Bounds on the spin states of a linear bridge between two t₂g⁴ ions

The cluster has eight orbitals and 12 electrons, with model parameters in eV:
- ion A: orbitals xz, yz and xy at ε = −6.5, with xz and yz raised by 0.3; U = 3, J = 0.5
- ligand L: orbitals x and y at ε = −6; U = 4, J = 1.2
- ion B: orbitals xz, yz and xy at ε = −6.5, with xz raised by 0.3; U = 3, J = 0.5
Each atom has Σ εᵢnᵢ + U Σ nᵢ↑nᵢ↓, plus Kanamori's (U − 5J/2)nᵢnⱼ − 2J Sᵢ·Sⱼ + J(c†ᵢ↑c†ᵢ↓cⱼ↓cⱼ↑ + h.c.) for each pair of its orbitals. The hopping −t Σσ (c†ᵢσ cⱼσ + h.c.) has t = 0.9 for A(xz)–L(x), A(yz)–L(y), B(xz)–L(x) and B(yz)–L(y).

E(S) is this finite model's lowest energy with total spin S, measured from −40.1 eV, the rounded minimum without hopping. Which spin is lowest, and how much of the Hilbert space does a proof need?

Bounds are rounded outwards (lower ones down, upper ones up, after a tiny safety margin that can shift even round values). Unless stated otherwise, differences and percentages come from the printed numbers.

Write n(s) for an atom with n electrons and spin s. The atomic multiplets used below are
- A: 4(1) at −13.9; 4(0) at −12.9; 5(1/2) at −11.6
- L: 2(1) at −11.6; 3(1/2) at −12; 4(0) at −12
- B: 3(1/2) at −13.283; 4(1) at −14.2; 4(0) at −13.346 and −13.2; 5(1/2) at −12.2 and −11.9

Sort the states of spin S into classes by the multiplet on each atom. If a state's parts have lengths xₖ, then ⟨H⟩ ≥ Σ fₖxₖ² − 2Σ τₖₗxₖxₗ, where fₖ is class k's atomic energy and τₖₗ, for l < k, is the norm of the hopping between two classes. So this comparison matrix's lowest eigenvalue bounds E(S) from below. H also conserves the parity of the electron count in each of {A(xz), L(x), B(xz)}, {A(yz), L(y), B(yz)}, A(xy) and B(xy), so each parity sector can have its own matrix, and E(S) is at least the least of their bounds. Numerically a lowest state lies in (even, even, even, even) for S = 0, 1 and 2. There the matrix has 69 classes for S = 0, 45 classes for S = 1 and eight classes for S = 2, of which the table lists the main ones.

class | A L B | f | τ to earlier rows, S = 0 | τ to earlier rows, S = 1 | τ to earlier rows, S = 2 | x² at the bound, S = 0 | true weight
1 | 4(1) 4(0) 4(1) | 0 | – | – | – | 0.333 | 0.579
2 | 4(0) 4(0) 4(1) | 1 | no such state | – | no such state | – | –
3 | 4(1) 4(0) 4(0) | 1 | no such state | – | no such state | – | –
4 | 4(0) 4(0) 4(0) | 1.854 | – | no such state | no such state | 0.019 | 0.002
5 | 4(1) 3(1/2) 5(1/2) | 2 | 0.900 to 1 | 0.900 to 1, 0.900 to 3 | 0.900 to 1 | 0.073 | 0.097
6 | 4(1) 3(1/2) 5(1/2) | 2.3 | 0.900 to 1 | 0.900 to 1, 0.900 to 3 | 0.900 to 1 | 0.056 | 0.075
7 | 5(1/2) 3(1/2) 4(1) | 2.3 | 1.27 to 1 | 1.27 to 1, 1.27 to 2 | 1.27 to 1 | 0.161 | 0.151
8 | 4(0) 3(1/2) 5(1/2) | 3 | 1.14 to 4 | 0.900 to 2 | no such state | 0.031 | 0.004
9 | 5(1/2) 3(1/2) 4(0) | 3.154 | 1.27 to 4 | – | no such state | 0.032 | 0.003
10 | 5(1/2) 4(0) 3(1/2) | 3.217 | 0.959 to 7, 0.841 to 9 | 0.959 to 7, 0.841 to 9 | no such state | 0.020 | 0.006
11 | 4(0) 3(1/2) 5(1/2) | 3.3 | 0.395 to 4 | 0.900 to 2 | no such state | 0.022 | 0.003
12 | 5(1/2) 3(1/2) 4(0) | 3.3 | 0.554 to 10 | 1.27 to 3, 0.554 to 10 | no such state | 0.025 | 0.003
13 | 5(1/2) 2(1) 5(1/2) | 4.7 | 0.450 to 5, 0.450 to 7, 1.10 to 8, 0.990 to 9, 0.779 to 12 | 0.900 to 5, 0.900 to 7, 1.10 to 8, 0.990 to 9, 0.779 to 12 | 0.900 to 5, 0.900 to 7 | 0.025 | 0.007
14 | 5(1/2) 2(1) 5(1/2) | 5 | 0.450 to 6, 0.450 to 7, 0.342 to 9, 1.10 to 11, 0.779 to 12 | 0.900 to 6, 0.900 to 7, 0.342 to 9, 1.10 to 11, 0.779 to 12 | 0.900 to 6, 0.900 to 7 | 0.019 | 0.005
the rest | … | … | … | … | … | 0.184 | 0.065

With their entries unrounded, the whole matrices' lowest eigenvalues are at least −1.677, −2.148 and −1.166. Next, keep all states below a cut in f. Alone they give an upper bound. Keeping their coupling to the rest, whose own block is replaced by floors from its comparison matrix, gives a lower bound. For S = 0 the cuts keep 9, 72, 210, 296 and 335 of 336 states. The last row is a verified diagonalization, and the others took 2.0 s in all.

method | E(0) | E(1) | E(2)
classes by charge alone | ≥ −1.685 | ≥ −1.771 | ≥ −1.432
classes by multiplet | ≥ −1.909 | ≥ −2.823 | ≥ −1.324
classes by multiplet and parity | ≥ −1.677 | ≥ −2.148 | ≥ −1.166
cut at 1 eV | [−1.677, 0.001] | [−2.148, 0.001] | [−1.166, 0.001]
cut at 3 eV | [−1.677, −1.021] | [−1.875, −1.016] | [−1.132, −1.004]
cut at 6 eV | [−1.466, −1.112] | [−1.270, −1.094] | [−1.132, −1.073]
cut at 10 eV | [−1.350, −1.320] | [−1.260, −1.250] | [−1.132, −1.131]
cut at 16 eV | [−1.343, −1.341] | [−1.260, −1.259] | [−1.132, −1.131]
all states | [−1.3423, −1.3422] | [−1.2600, −1.2599] | [−1.1317, −1.1316]

For S = 0 the multiplet bound in the sector shown misses the last row's upper end by 0.3348 eV, or 25% of |E(0)|, which measures the gain from hopping. Making the true state's couplings between classes all negative accounts for 6% of the unrounded slack; that part is interference around loops of classes. Finer classes needn't help: for S = 0 and 1, splitting the charge classes by multiplet lowers the bound. The ground state is a singlet, and the triplet is 82.2 to 82.4 meV higher. Given its upper bound, the rows down to the cut at 6 eV already exclude the other spins shown. Comparing the bounds by multiplet and parity with each other would wrongly favour S = 1. Successive intervals from S = 0 are in the ratio 1 : 1.56, where a Heisenberg coupling gives 1 : 2 and pure double exchange gives equal ones.

With every hopping scaled, the bound by multiplet and parity and a numerical eigenvector give these brackets.

factor | E(0) | E(1) | E(2) | width/|E(0)|
0.25 | [−0.09126, −0.09058] | [−0.0969, −0.0901] | [−0.08955, −0.08920] | 0.75%
0.5 | [−0.368, −0.354] | [−0.452, −0.348] | [−0.3398, −0.3354] | 4.0%
1.5 | [−4.009, −2.857] | [−4.520, −2.534] | [−2.228, −2.139] | 40%
2 | [−6.662, −4.728] | [−7.114, −4.022] | [−3.401, −3.246] | 41%